Consistent marginals for the spin-½ Ising–Heisenberg distorted diamond chain

Each cell n ∈ ℤ has spins aₙ, bₙ and cₙ of length ½ (ħ = 1), and

H = Σₙ [aₙ·bₙ + cₙ·aₙ₊₁ + 1.5 bᶻₙcᶻₙ + 2 (aₙ·cₙ + bₙ·aₙ₊₁)].

Bound the ground-state energy per cell, e, by requiring a cluster's density matrix to look translation invariant.

Gaps and percentages come from the printed, rounded numbers, unless stated otherwise.

On the consecutive sites b₁, c₁, a₂, b₂, c₂, a₃, b₃ (written b₁…b₃), sharing each term equally among its copies gives

K = (1/2) (a₂·b₂ + a₃·b₃ + c₁·a₂ + c₂·a₃) + (3/4) (bᶻ₁cᶻ₁ + bᶻ₂cᶻ₂) + 2 a₂·c₂ + b₁·a₂ + b₂·a₃,

whose translates add up to H. The sectors of K begin at −2.699 for total Sᶻ = ±½ (35 states), −2.369 for ±3/2 (21), −1.089 for ±5/2 (7) and 1.875 for ±7/2 (1). So e ≥ −2.699 (bounds are verified and rounded outwards). Averaged over translations, the true state has the same reduced density matrix (marginal) on b₁…b₂ and b₂…b₃, and minimizing ⟨K⟩ under that condition raises the bound to −2.385. To see what matters, each row below requires one more operator to have the same mean on all its copies in the cluster. Each was picked for its gain and simplicity, from up to 13 tried at that step.

operator | copies' means in the previous optimal density matrix | e ≥ | part of the full gain so far | lost if only this row is dropped (from unrounded values)
bₙ·aₙ₊₁ | −0.24, −0.65 | −2.567 | 42% | 48%
aₙ·bₙ | −0.15, −0.54 | −2.484 | 68% | 43%
cᶻₙaᶻₙ₊₁ | 0.03, −0.09 | −2.430 | 86% | 0.4%
cˣₙbˣₙ₊₁ + cʸₙbʸₙ₊₁ | 0.24, 0.11 | −2.415 | 90% | 10%
cᶻₙbᶻₙ₊₁ | 0.031, −0.029 | −2.407 | 93% | 2%
cₙ·aₙ₊₁ | −0.216, −0.251 | −2.401 | 95% | 3%
bᶻₙcᶻₙ | −0.081, −0.056 | −2.396 | 96% | 2%

The multipliers of these conditions add terms that cancel between translates. Rounded, they give the certificate

K′ = a₂·b₂ + c₁·a₂ + 0.3 bᶻ₁cᶻ₁ + 1.2 bᶻ₂cᶻ₂ + 2 a₂·c₂ + 1.8 b₁·a₂ + 0.2 b₂·a₃ − 0.4 cᶻ₁aᶻ₂ + 0.4 cᶻ₂aᶻ₃ + 0.4 (cˣ₁bˣ₂ + cʸ₁bʸ₂) − 0.4 (cˣ₂bˣ₃ + cʸ₂bʸ₃) + 0.3 cᶻ₁bᶻ₂ − 0.3 cᶻ₂bᶻ₃.

The sectors of K′ begin at −2.4002 for total Sᶻ = ±½, −2.343 for ±3/2, −1.804 for ±5/2 and 1.875 for ±7/2. So e ≥ −2.401. The last row's −2.396 uses the multipliers before rounding, and the full −2.385 uses all the conditions, in separate certificates.

Matrix-product states of bond dimension χ give e ≤ −2.012 (χ = 2), −2.304 (χ = 4), −2.316 (χ = 8) and −2.318 (χ = 16 to 32). The best product state found has −1.500, so the correlation energy is about 0.818. The table's three lower bounds impose no condition, equal means for the terms of H, and equal marginals. The gap from the third to −2.318 is given relative to the correlation energy.

best cluster tried of each length | states | no condition | terms of H | marginals | gap | time
a₁…a₂ | 16 | −3.171 | −3.171 | −3.171 | 104% | 0.05 s
b₁…c₂ | 32 | −2.436 | −2.436 | −2.436 | 14% | 0.04 s
a₁…c₂ | 64 | −2.725 | −2.436 | −2.436 | 14% | 0.08 s
b₁…b₃ | 128 | −2.699 | −2.429 | −2.385 | 8.2% | 0.1 s
a₁…b₃ | 256 | −2.685 | −2.397 | −2.370 | 6.4% | 0.3 s
a₁…c₃ | 512 | −2.521 | −2.363 | −2.354 | 4.4% | 1 s
b₁…b₄ | 1024 | −2.532 | −2.363 | −2.344 | 3.2% | 8 s

Hence −2.344 ≤ e ≤ −2.318. The lower bound comes from the marginals on b₁…b₄, by a separate certificate that is not printed. On b₁…b₄, operators outside H close 42% of the gap left at −2.363.

uncertified mean | optimum on 7 spins | on 10 | trial state
aₙ·bₙ | −0.233 | −0.215 | −0.206
cₙ·aₙ₊₁ | −0.227 | −0.214 | −0.206
bᶻₙcᶻₙ | −0.060 | −0.056 | −0.047
aₙ·cₙ | −0.451 | −0.458 | −0.459
bₙ·aₙ₊₁ | −0.466 | −0.458 | −0.459
cᶻₙaᶻₙ₊₁ | −0.016 | −0.017 | −0.019
cˣₙbˣₙ₊₁ + cʸₙbʸₙ₊₁ | 0.213 | 0.175 | 0.149
cᶻₙbᶻₙ₊₁ | −0.022 | −0.009 | −0.002

The optimum has entropy 1.16 bits on b₁…b₃ but 2.06 on b₁…b₂, a drop that no translation-invariant state can have. On b₁…b₄ the drop is 0.63 bits.

With coefficient g on O = aₙ·cₙ + bₙ·aₙ₊₁, equal marginals within a₁…c₃ and freshly optimized trial states with χ ≤ 16 give:

g | e ≥ | e ≤ | product state | gap | ⟨O⟩ at the optimum | in the trial state
0.5 | −1.237 | −1.212 | −0.755 | 5.5% | −0.355 | −0.320
1 | −1.513 | −1.479 | −1.000 | 7.1% | −0.708 | −0.698
2 | −2.354 | −2.318 | −1.500 | 4.4% | −0.915 | −0.918
3 | −3.297 | −3.264 | −2.000 | 2.6% | −0.961 | −0.965
4 | −4.268 | −4.238 | −2.500 | 1.7% | −0.979 | −0.981